Stark shift of N-methylurea at 3 kV/cm

Treat N-methylurea (SMILES CNC(N)=O), with the dihedral O–C–N–C near 5°, as a rigid rotor with principal axes a, b and c, ignoring nuclear spin and any torsion or inversion (whose tunnelling can average away a component of a real dipole). Its calculated dipole (B3LYP/def2-SVPD) is 0.32 D along the a axis, 3.89 D along the b axis and 0.46 D along the c axis. With no angular momentum about the field, a state is a function of the field's direction n = (x, y, z) in the frame (a, b, c). In GHz, with its rounded rotational constants, a coupling of 0.5034 per D·kV/cm and L = −i n×∇ on the unit sphere,

H = 10.4 L_x² + 4.02 L_y² + 2.97 L_z² − 0.48x − 5.87y − 0.69z.

Bound its lowest eigenvalue E, and how well 3 kV/cm orients the dipole. All claims are about this model, not about experiment.

Bounds, including derived ones and any figure marked "at least", are rounded outwards (lower ones down, upper ones up), and the field term's minimum is rounded down. Gaps and percentages come from the printed bounds.

The field term alone gives E ≥ −5.92988. To use the kinetic energy, take Barta's bound E ≥ min Hψ/ψ with ψ = exp(k·n). The linear part of this local energy is (6.99k_x − 0.48)x + (13.37k_y − 5.87)y + (14.42k_z − 0.69)z, and the rest is −10.4(n×k)_x² − 4.02(n×k)_y² − 2.97(n×k)_z². Cancelling the linear part, with k ≈ (0.0687, 0.439, 0.0479), proves E ≥ −2.05. The better choice k = (0.05, 0.35, 0.039) has

Hψ/ψ ≈ −0.1305x − 1.1905y − 0.1276z − 0.3699x² + 0.104xy + 0.0157xz − 0.0232y² + 0.2839yz − 1.2841z².

Add 1.303(x² + y² + z² − 1), which is zero, and complete the squares:

0.9331(x + 0.0557y + 0.008401z − 0.06993)² + 1.277(y + 0.1108z − 0.4633)² + 0.003198(z + 0.7226)² − 1.5833.

Done in exact fractions, this gives E ≥ −1.584.

From above, k = (0.06, 0.42, 0.046) has |⟨n⟩| = coth 2|k| − 1/(2|k|) = 0.271577, with |k| = 0.426751, and energy (0.271577/0.426751)(3.495·0.06² + 6.685·0.42² + 7.21·0.046² − 0.48·0.06 − 5.87·0.42 − 0.69·0.046). Hence E ≤ −0.8393.

For a convergent ladder, keep the spherical harmonics up to J, and within the rest replace the field term by its minimum, about −5.92988. That lowers H and leaves only shell J + 1 coupled; higher shells lie above 2.97(J + 2)(J + 3) − 5.92988. At J = 0 the coupled levels solve E = −0.48²/[3(1.060 − E)] − 5.87²/[3(7.440 − E)] − 0.69²/[3(8.490 − E)], and the bound is the least of all these.

J | lower | Ritz (upper) | gap/|E| | time
0 | −1.4 | 0 | 166% | 5 ms
1 | −0.848 | −0.829 | 2.3% | 6 ms
2 | −0.844177 | −0.844089 | 0.010% | 5 ms
3 | −0.84416660 | −0.84416642 | 2.1×10⁻⁵% | 6 ms
4 | −0.84416659 | −0.84416658 | 1.2×10⁻⁶% | 8 ms

So the exponentials miss E by 88% from below and 0.58% from above, and the ladder passes them at J = 0 and J = 2. Second-order perturbation theory, −(0.48²/6.99 + 5.87²/13.37 + 0.69²/14.42)/3 = −0.8811, is too low by at least 0.036. Harmonic libration about the field, with quanta 5.949 and 11.08, gives half their sum less 5.92988, or 2.5846, too high by at least 3.4. Taken alone, the dipole along a gives [−0.010975, −0.010974], the dipole along b gives [−0.82430, −0.82429] and the dipole along c gives [−0.011000, −0.010999]; their sum is too low by at least 0.0020.

E is concave in the field, and its slope against the relative field is −√(0.48² + 5.87² + 0.69²)⟨cos⟩, for the angle between dipole and field. At 2.97 and 3.03 kV/cm it is at least −0.82803 and −0.86045, against at most −0.84416 midway. So (−0.82803 + 0.84416)/0.01 ≤ √(0.48² + 5.87² + 0.69²)⟨cos⟩ ≤ (−0.84416 + 0.86045)/0.01, and for N-methylurea ⟨cos⟩ lies in [0.2720, 0.2748]. The last Ritz state has ⟨n⟩ = (0.04, 0.269, 0.029), uncertified, for a dipole along (0.081, 0.99, 0.116). The next eigenvalue of this H, 6.99 above E without a field, lies in [6.636784, 6.636785] by the last row's matrices, which is 7.48095 to 7.48096 above it.

Gaps and ratios use the printed bounds unless stated. Intermediate decimals and uncertified values are each rounded from full precision, but the libration estimate uses the printed ones. The comparisons with E use the table's best bounds, which are tighter than the worked exponentials'.